A Delsarte–Yudin test of the axes through an eigenspace embedding of the point graph of a generalized hexagon of order (2, 2) as a ground state of 1/r² on ℝP²⁰

N = 63 undirected axes in ℝ²¹ act as classical particles. Two at an angle θ have the distance r = sin θ. The energy E sums 1/r² over all 1953 pairs, and E₀ is its minimum. The candidate is the axes through the vertices of the point graph of a generalized hexagon of order (2, 2), which is distance-regular with intersection array {6, 4, 4; 1, 1, 3}, projected on the eigenspace 3 of its adjacency matrix and normalized.

Bounds are rounded outwards (lower ones down, upper ones up). Unlike other decimals, differences from a bound (also as percentages) use its printed value.

A vertex has 6, 24, 32 others at graph distances 1, 2, 3. The eigenvalue equation for the inner products t_i at distance i reads 6t₁ = 3, 1 + t₁ + 4t₂ = 3t₁, t₁ + t₂ + 4t₃ = 3t₂, so they are 1/2, 0, −1/8. Their squares sum to 3 over all vertices, which confirms the dimension 63/3 = 21. For axes these inner products are squared.

With t = cos²θ, a pair has f(t) = 1/(1 − t). The zonal polynomials of ℝP²⁰ are P₁ = (21t − 1)/20, P₂ = (575t² − 138t + 3)/440, P₃ = (1305t³ − 675t² + 75t − 1)/704, P₄ = (267003t⁴ − 226548t³ + 54810t² − 3780t + 35)/91520, … Decimals are calculated from unrounded values, and then rounded.
t | partners n | f | P₁ | P₂ | P₃ | P₄
0 | 24 | 1 | −1/20 | 3/440 | −1/704 | 7/18304
1/64 | 32 | 64/63 | −43/1280 | 4031/1802240 | 1.7128×10⁻⁵ | −0.00012598
1/4 | 6 | 4/3 | 17/80 | 71/7040 | −259/45056 | 4811/23429120
So E/N = ½ Σ n f = 2032/63. The candidate's structure factors S_k = 1 + Σ n P_k are S₁ = 0, S₂ = 14595/11264, S₃ = 488619/524288, S₄ = 1.0064, so it's a 1-design. Any configuration's S_k are sums of squares, and for h = Σ c_k P_k,
2E/N = 63c₀ − h(1) + Σ n (f − h) + Σ_(k≥1) c_k S_k.
A bound needs h ≤ f and c₁, c₂, … ≥ 0.

Interpolating f at its own 0, 1/64, 1/64, 1/4, 1/4 gives Newton coefficients 1, 64/63, 4096/3969, 16384/11907, 65536/35721, and h = 1.05551 + 1.27388 P₁ + 1.43644 P₂ + 1.30371 P₃ + 0.628863 P₄. It proves E₀/N ≥ 30.399, and misses the candidate by (c₂S₂ + c₃S₃ + c₄S₄)/2 ≈ 1.85.

With S₁ = 0 the 62 partners have the mean t = 1/31, so Jensen's inequality suggests a tangent there. At t = 1/31, f = 31/30 and f′ = 961/900, so the tangent is h = 992/945 + (961/945) P₁. The slack f − h = (961/900)(t − 1/31)²/(1 − t) is nonnegative on [0, 1). Hence E₀/N ≥ (63c₀ − h(1))/2 = (63 × 992/945 − 31/15)/2, and
32.033 ≤ E₀/N ≤ 32.254.

These bounds differ by 0.221, which is 47% of the 0.468 saved over random positions. Of the slack, 6.0% comes from t = 0, 2.2% from t = 1/64 and 91.8% from t = 1/4. The candidate is not a ground state: numerical descent reaches a verified E/N ≤ 32.039, which is below the candidate's E/N by 0.215, or 97% of the gap. So 32.033 ≤ E₀/N ≤ 32.039.